Handy–Bessis bounds for a planar rotor in the potential 2 cos φ − 5 sin 2φ

A planar rotor has H = n² + V in units of its rotational constant, with V = 2 cos φ − 5 sin 2φ and n = −i d/dφ on functions of period 2π. V has a local minimum of −6.46 at φ ≈ −2.42; a local minimum of −3.64 at φ ≈ 0.862; a local maximum of 3.64 at φ ≈ 2.28; a local maximum of 6.46 at φ ≈ −0.719. Bound the lowest level, E₀.

Bounds, including derived ones, are rounded outwards (lower ones down, upper ones up). Widths come from the printed numbers.

The lowest state has no node, so cₜ = ∫ψ cos tφ dφ and sₜ = ∫ψ sin tφ dφ are the moments of a positive measure. For a test function h, (H − E)h = R with
  R = −h″ + (2 cos φ − 5 sin 2φ − E)h.
At E = E₀, ∫Rψ dφ = 0. Taking h = cos tφ and sin tφ gives
  cₜ₊₁ + [t² − E]cₜ + cₜ₋₁ − 2.5sₜ₊₂ + 2.5sₜ₋₂ = 0
  2.5cₜ₊₂ − 2.5cₜ₋₂ + sₜ₊₁ + [t² − E]sₜ + sₜ₋₁ = 0
With c₀ = 1, in terms of E, c₁, s₁ and c₂,
  s₂ = −0.2E + 0.4c₁
  c₃ = 0.08E + 0.84c₁ − 0.4s₁ + 0.4Es₁
  s₃ = 0.4 + 0.4c₁ − 0.4Ec₁ − s₁ + 0.4c₂
  c₄ = 0.84 + 0.32E − 0.08E² − 0.8c₁ + 0.32Ec₁ − 0.16c₂
  s₄ = 0.032E + 0.736c₁ − 0.16s₁ + 0.16Es₁ + 1.6c₂ − 0.4Ec₂

Their Toeplitz matrix must be positive. Where that fails, some h has R > 0, which the integral above forbids at E₀. At E = −5,
  h = 160 + cos 2φ + 100 sin 2φ
  h″ = −4 cos 2φ − 400 sin 2φ
  R = 550 + 321 cos φ + 100 sin φ + 9 cos 2φ + 100 sin 2φ + cos 3φ + 100 sin 3φ + 250 cos 4φ − 2.5 sin 4φ
R is positive, with minimum 18 at φ ≈ −2.44. As h > 0 too, the local energy E + R/h exceeds E, and E₀ > −5 (Barta).
At E = −3.7,
  h = 6.85 − 1.3 cos φ − 0.9 sin φ + 0.6 cos 2φ + 5 sin 2φ − 0.4 sin 3φ − cos 4φ + 0.2 sin 4φ
  h″ = 1.3 cos φ + 0.9 sin φ − 2.4 cos 2φ − 20 sin 2φ + 3.6 sin 3φ + 16 cos 4φ − 3.2 sin 4φ
  R = 11.545 + 11.44 cos φ + 4.02 sin φ + 2.82 cos 2φ + 0.45 sin 2φ − 2.65 cos 3φ + 3.37 sin 3φ − 7.2 cos 4φ + 2.04 sin 4φ − 2 cos 5φ + 0.2 sin 5φ + 0.5 cos 6φ + 2.5 sin 6φ
R is positive, with minimum 0.10 at φ ≈ 3.00. Also h > 0, so E₀ > −3.7.
At E = −3,
  h = 3.6 + 16 cos φ + 12 sin φ + cos 2φ − cos 3φ + 3 sin 3φ + cos 4φ
  h″ = −16 cos φ − 12 sin φ − 4 cos 2φ + 9 cos 3φ − 27 sin 3φ − 16 cos 4φ
  R = 26.8 + 34.7 cos φ + 5.5 sin φ + 22 cos 2φ − 0.5 sin 2φ + 20 cos 3φ − 4 sin 3φ + 18 cos 4φ + 0.5 sin 4φ + 8.5 cos 5φ + 2.5 sin 5φ − 2.5 sin 6φ
R is positive, with minimum 0.31 at φ ≈ −1.96. Here h changes sign at φ ≈ −1.18 and 2.49. Kept only where h < 0, so that hR < 0, the test function is a trial state of energy below E, so E₀ < −3.
The table has the best bounds found as more moments are used, each with an exactly checked h. Diagonalization guides the search for E. The interval's width is relative to the first excitation energy, E₁ − E₀ ≈ 2.55.

moments up to | matrix size | E₀ | width | seconds
harmonic 2 | 3 | [−6.5, 6.5] | 5.1 | 0.03
harmonic 4 | 5 | [−4.5, 0.6] | 2.0 | 0.03
harmonic 6 | 7 | [−3.65, −3.15] | 0.20 | 0.05
harmonic 8 | 9 | [−3.476, −3.439] | 0.015 | 0.05
harmonic 10 | 11 | [−3.4585, −3.4567] | 7.1×10⁻⁴ | 0.07
harmonic 12 | 13 | [−3.457621, −3.457574] | 1.8×10⁻⁵ | 0.09
harmonic 14 | 15 | [−3.45759773, −3.45759682] | 3.6×10⁻⁷ | 0.2
harmonic 16 | 17 | [−3.45759729, −3.45759727] | 7.8×10⁻⁹ | 0.2

E₀ is concave in the coefficient of cos φ in V, with slope ⟨cos φ⟩. The same method gives E₀ ≥ −3.2493693 at 1.7 and E₀ ≥ −3.6680459 at 2.3. The chords to E₀ ≤ −3.45759727 at 2 put ⟨cos φ⟩ in [−0.7015, −0.6940], and diagonalization gives −0.6979.

Perturbation theory about the free rotor multiplies its lowest state by 1 + h₁ + h₂ + …, with
  h₁ = −2 cos φ + 1.25 sin 2φ
  h₂ = (−7200 sin φ + 576 cos 2φ − 800 sin 3φ − 225 cos 4φ)/1152
Its energy term vanishes at orders 3 and 5. Its partial sums, of the terms as rounded, compare with the best bounds on E₀ as follows.

order | energy term | sum | (sum − nearer bound)/(E₁ − E₀)
0 and 1 | 0 | 0 | 1.4
2 | −41/8 ≈ −5.13 | −5.13 | −0.66
4 | ≈ −8.25 | −13.38 | −3.9
6 | ≈ 82.69 | 69.31 | 29

Let E* be the lowest level for V = 2 cos φ − 2.5 sin 2φ. With test functions h,
  R = −h″ + (2 cos φ − 2.5 sin 2φ − E)h
  cₜ₊₁ + [t² − E]cₜ + cₜ₋₁ − 1.25sₜ₊₂ + 1.25sₜ₋₂ = 0
  1.25cₜ₊₂ − 1.25cₜ₋₂ + sₜ₊₁ + [t² − E]sₜ + sₜ₋₁ = 0
  s₂ = −0.4E + 0.8c₁
  c₃ = 0.32E + 0.36c₁ − 0.8s₁ + 0.8Es₁
  s₃ = 0.8 + 0.8c₁ − 0.8Ec₁ − s₁ + 0.8c₂
At E = −2.8,
  h = 130 + cos 2φ + 60 sin 2φ
  h″ = −4 cos 2φ − 240 sin 2φ
  R = 289 + 261 cos φ + 60 sin φ + 6.8 cos 2φ + 83 sin 2φ + cos 3φ + 60 sin 3φ + 75 cos 4φ − 1.25 sin 4φ
R is positive, with minimum 5.1 at φ ≈ −2.53. Also h > 0, so E* > −2.8.
Moments up to harmonic 16 put E* in [−1.89402623, −1.89402622], and E* − E₀ in [1.56357104, 1.56357107].